How low can the lattice energy of rigid-ion Sc₂O₂S be, over all crystal structures?

Ions are modelled as classical hard spheres with central point charges: Sc³⁺ of radius 0.75 Å, O²⁻ of radius 1.4 Å and S²⁻ of radius 1.85 Å. Two ions that don't overlap have the energy Z_i Z_j/r, with r in Å, so the unit is e²/(4πε₀ Å), about 14.4 eV. The radii only define a model, which needn't reproduce a real compound. Bound E₀, the infimum of the Ewald energy per formula unit over all periodic arrangements with the composition Sc₂O₂S, at any density and with any cell.

Bounds are rounded outwards (lower ones down, upper ones up), and the separate crystals' energies up. Gaps come from the printed bounds, as does the final percentage saved, which is rounded up.

Onsager spreads each charge over its ion's surface. By Newton's theorem no pair energy changes, and the total with the self-energies Z²/(2R) is a nonnegative field energy. So E₀ ≥ −(18/0.75 + 8/1.4 + 4/1.85)/2 ≈ −(24 + 5.7143 + 2.1622)/2 ≥ −15.94. Shells of like sign may overlap, since that only lowers their repulsion. So the cations' shells can grow by δ if the anions' shrink by δ. The best δ solves 18/(0.75 + δ)² = 8/(1.4 − δ)² + 4/(1.85 − δ)², and δ = 0.49 gives E₀ ≥ −(18/1.24 + 8/0.91 + 4/1.36)/2 ≈ −(14.5161 + 8.7912 + 2.9412)/2 ≥ −13.13.

The contact distances are Sc–Sc 1.5, Sc–O 2.15, Sc–S 2.6, O–O 2.8, O–S 3.25, S–S 3.7, and the radius ratios are 0.54 and 0.41. Each structure type (or its antitype) below has its free parameters tuned within a range and is shrunk until ions touch. Only the nearest shells are listed.
type | O around Sc | S around Sc | touching, to 0.5% | volume (Å³) | E, at most
La₂O₂S (c/a = 1.81) | 3 at 2.18, 1 at 2.24 | 3 at 2.94, 3 at 4.73 | O–O, O–S, S–S | 79.6 | −10.607
The first is P-3m1 with a = 3.700 and c/a = 1.814, Sc at (1/3, 2/3, 0.302), O at (1/3, 2/3, 0.635), S at (0, 0, 0). Separate crystals, (2/3) Sc₂O₃ (corundum type, −11.621 each) + (1/3) Sc₂S₃ (corundum type, −9.348 each), give −10.863, which is lower.
The La₂O₂S type lies 2.523 above the better smearing bound. No shells overlap in it, so all of that is field energy.

More generally, replace each pair energy by a smooth h_ij(r) that is no larger beyond contact. If the matrix of Fourier transforms ĥ_ij(k) is positive semidefinite, the sum of h over all pairs and self-pairs is a sum of squares over k, so E₀ ≥ −[2h_ScSc(0) + 2h_OO(0) + h_SS(0)]/2. A semidefinite program takes h_ij as a Gaussian-smoothed pair energy plus a polynomial in r² times a Gaussian, and interval arithmetic verifies it. Its dual is the relaxed optimum, a set of neighbour shells (uncertified, and counted only above 0.02 neighbours) that no crystal need have. Gaps are relative to the best lattice energy found.
method | O touching Sc | S touching Sc | h_ScSc(0), h_OO(0), h_SS(0) | lower bound | gap | seconds (per Gaussian width)
ionic radii | – | – | 12.000, 2.857, 2.162 | −15.94 | 47% | –
shifted radii | – | – | 7.258, 4.396, 2.941 | −13.13 | 21% | –
degree 3 | 5.91 | 2.51 | 5.989, 4.395, 2.913 | −11.841 | 9.0% | 1.1
degree 7 | 5 | 2.09 | 5.593, 4.362, 2.939 | −11.425 | 5.2% | 1.3
degree 15 | 4.93 | 1.98 | 5.580, 4.350, 2.907 | −11.384 | 4.8% | 3.5
degree 23 | 4.93 | 1.98 | 5.580, 4.350, 2.906 | −11.383 | 4.8% | 5.3
So −11.383 ≤ E₀ ≤ −10.863.

nearest shells | relaxed optimum | La₂O₂S type
Sc around Sc | 13.1 at 3.50, 20.7 at 5.65 | 3 at 3.41, 6 at 3.70
O around Sc | 4.93 at 2.15, 8 at 3.77 | 3 at 2.18, 1 at 2.24
S around Sc | 1.98 at 2.60, 2.52 at 4.26 | 3 at 2.94, 3 at 4.73
O around O | 9.01 at 2.80, 10 at 4.26 | 3 at 2.80, 6 at 3.70
S around O | 4.12 at 3.25, 2.74 at 4.75 | 3 at 3.25, 3 at 4.77
S around S | 5.06 at 5.25, 11.6 at 7.57 | 6 at 3.70, 6 at 6.41
Without the hard cores between like charges, the bound falls to −11.739, and the optimum has O–O pairs at 2.41 and O–S pairs at 2.98.

So forming Sc₂O₂S from the separate crystals above can save at most 4.8% of their lattice energy.